Gap at charge neutrality of a Dirac cone in a square superlattice with plane group p4gm

In the infinite plane, H = σ·p + U + mσz with p = −i∇ and

U = −0.8 C₁ − 0.4 C₂ − 0.6 C₃
m = 0.5
C₁ = cos x cos y
C₂ = sin 2x sin y − sin x sin 2y
C₃ = cos 2x cos 2y

The coordinates are the phases of the reciprocal basis vectors b₁ and b₂, the second anticlockwise of the first, and energies are in units of ħ|b₁| times the cone's velocity. Reciprocal vectors G = (h, j) have integer entries, and |G|² = h² + j². Number the bands in order as …, −1, 1, …, continuing from the bare cones. Bound Δ = min E₁(k) − max E₋₁(k).

Bounds, including those on ‖W‖ and |k| below, are rounded outwards (lower ones down, upper ones up). Percentages and bounds on Δ come from the printed numbers.

Subdivision bounds the two entries of W = U + mσz: −0.91 ≤ 0.5 − 0.8 C₁ − 0.4 C₂ − 0.6 C₃ ≤ 1.48 and −1.91 ≤ −0.5 − 0.8 C₁ − 0.4 C₂ − 0.6 C₃ ≤ 0.48. So ‖W‖ ≤ 1.91.

H has no lowest level, so a truncated matrix A gives no bound by itself. In the window |E| < 0.76, and for |k| ≤ 0.708, an omitted wave keeps a margin d = |G| − 0.708 − 1.91 − 0.76. If every d is positive, the omitted block of H − E has an inverse between ±1/d, even while W is being switched on. So by the Schur complement, with N states kept, bands −1 and 1 lie between levels N/2 and N/2 + 1 of A − R and the same levels of A + R, where R = Σ W|p⟩⟨p|W/d over the omitted states. A bound counts only if it falls inside the window. Where a coarse search puts the edges:

states | least d | E₋₁ at Γ, in A | certified | E₁ at Γ, in A | certified
18 | (√4 − 0.708) − 2.67 ≈ −1.38 | −0.4238 | no bound | 0.4343 | no bound
42 | (√8 − 0.708) − 2.67 ≈ −0.55 | −0.3974 | no bound | 0.4231 | no bound
90 | (√16 − 0.708) − 2.67 ≈ 0.62 | −0.3956 | [−0.4006, −0.3905] | 0.3948 | [0.385, 0.403]
162 | (√26 − 0.708) − 2.67 ≈ 1.72 | −0.39484 | [−0.39500, −0.39468] | 0.39305 | [0.39269, 0.39340]

In A, E₋₁ is too low with 18, 42 or 90 states, and E₁ is too high with 18, 42 or 90 states. The lattice's symmetries, with the spin turned to match and time reversed for each reflection, leave 1/8 of the zone, a triangle with corners Γ = (0, 0), X = (1/2, 0) and M = (1/2, 1/2).

k | bare cones | E₋₁ | E₁
Γ | 0, 0 | [−0.395, −0.394] | [0.392, 0.394]
X | −0.50, 0.50 | [−0.578, −0.576] | [0.559, 0.561]
M | −0.71, 0.71 | [−0.660, −0.658] | [0.627, 0.629]

A is affine in k. On a triangle, the top Ritz value of A + R in the centre's states up to band −1 is convex, and so greatest at a corner. Six triangles give E₋₁ ≤ −0.390:

corners | top Ritz value there
Γ, (1/8, 0), (1/16, 1/16) | −0.390, −0.405, −0.400
(1/16, 1/16), (1/8, 0), (1/8, 1/8) | −0.400, −0.405, −0.419
(1/8, 0), (1/4, 0), (1/8, 1/8) | −0.406, −0.442, −0.415
(1/8, 1/8), (1/4, 0), (1/4, 1/4) | −0.417, −0.434, −0.485
(1/4, 0), X, (1/4, 1/4) | −0.440, −0.558, −0.470
(1/4, 1/4), X, M | −0.484, −0.529, −0.626

For E₁, add to A − R a large multiple of the projector on the centre's states up to band −1. By its rank, the least eigenvalue is still at most the level that bounds E₁. That is concave, and so least at a corner. Six triangles give E₁ ≥ 0.388:

corners | least eigenvalue there
Γ, (1/8, 0), (1/16, 1/16) | 0.388, 0.402, 0.397
(1/16, 1/16), (1/8, 0), (1/8, 1/8) | 0.398, 0.402, 0.415
(1/8, 0), (1/4, 0), (1/8, 1/8) | 0.403, 0.437, 0.411
(1/8, 1/8), (1/4, 0), (1/4, 1/4) | 0.414, 0.429, 0.477
(1/4, 0), X, (1/4, 1/4) | 0.435, 0.541, 0.462
(1/4, 1/4), X, M | 0.476, 0.513, 0.596

Conversely, E₋₁ ≥ −0.3950 at Γ and E₁ ≤ 0.3934 there too, so Δ ≤ 0.7884. The slack is the distance to that, as a share of its size. Now bisect the worst cell repeatedly, each half keeping its parent's bound if that is better.

triangles | max E₋₁ ≤ | min E₁ ≥ | Δ ≥ | slack | time
6 + 6 | −0.3904 | 0.3885 | 0.7789 | 1.2% | 0.6 s
24 + 24 | −0.3946 | 0.3926 | 0.7872 | 0.15% | 2.2 s

So 0.7872 ≤ Δ ≤ 0.7884. Discarding the cells whose bounds rule them out puts the maximum within 0.032 of Γ and the minimum within 0.063 of Γ, up to symmetry.